Testing the harmonic approximation for a Coulomb potential with a 1/r³ core in three dimensions

A particle in three dimensions has H = −∇² + V with V = 9/r³ − 12/r (ħ²/2m = 1). E₀ is its lowest energy. Let C be the estimate of E₀ from the harmonic approximation at the minimum of V. Prove or refute the claim E₀ ≥ C.

Bounds are rounded outwards (lower ones down, upper ones up), and in the proof C is rounded towards E₀. Gaps and percentages come from the rounded numbers as printed.

The ground state has no node, so work among radial states. Here ∇²ψ = ψ″ + 2ψ′/r, with weight r².

V has its least value −16/3 at r = 3/2, where its second derivative in r is 64/9. So C = −16/3 + √(32/9) = 4√2/3 − 16/3 > −3.448.

Take ψ = φ = r⁴ e^(−5r/2), so that ψ′/φ = 4/r − 5/2. Averaging over the normalized φ², ⟨rⁿ⁺¹⟩/⟨rⁿ⟩ = (n + 11)/5, so ⟨1/r³⟩ = 25/144, ⟨1/r²⟩ = 5/18 and ⟨1/r⟩ = 1/2. Then
  kinetic = ⟨25/4 − 20/r + 16/r²⟩ = 25/4 − 10 + 40/9 = 25/36
  potential = ⟨−12/r + 9/r³⟩ = −6 + 25/16 = −71/16
and E₀ ≤ 25/36 − 71/16 = −539/144 < −3.743. That is less than C, so the claim is false.

A valid lower bound. For real W(r), integrating ‖ψ′ + Wψ‖² by parts gives H = A†A + U, with A = d/dr + W and U = V + div W − W², where div W = W′ + 2W/r (it is enough to treat ψ that vanish near r = 0). As A†A ≥ 0, E₀ ≥ inf U, and a number lies under U if the difference can be written with no negative term. With W = b + a/r, U = −b² + (−2ab + 2b − 12)/r + (a − a²)/r² + 9/r³, and inf U is largest near a = −2.82 and b = 1.99. For W = 2 − 3/r,
  div W = 4/r − 3/r² and W² = 4 − 12/r + 9/r²
  U = −4 + 4/r − 12/r² + 9/r³
  r³(U + 4) = 4r² − 12r + 9 = 4(r − 3/2)² ≥ 0
so E₀ ≥ −4.

So −4.000 ≤ E₀ ≤ −3.743, a gap of 16% of the zero-point energy (1.58). Numerically (uncertified) E₀ ≈ −3.7487. On the same scale the lower bound misses it by 16%, and the upper by 0.36%. C ≈ −3.4477 lies above the numerical E₀ by 19% of that scale.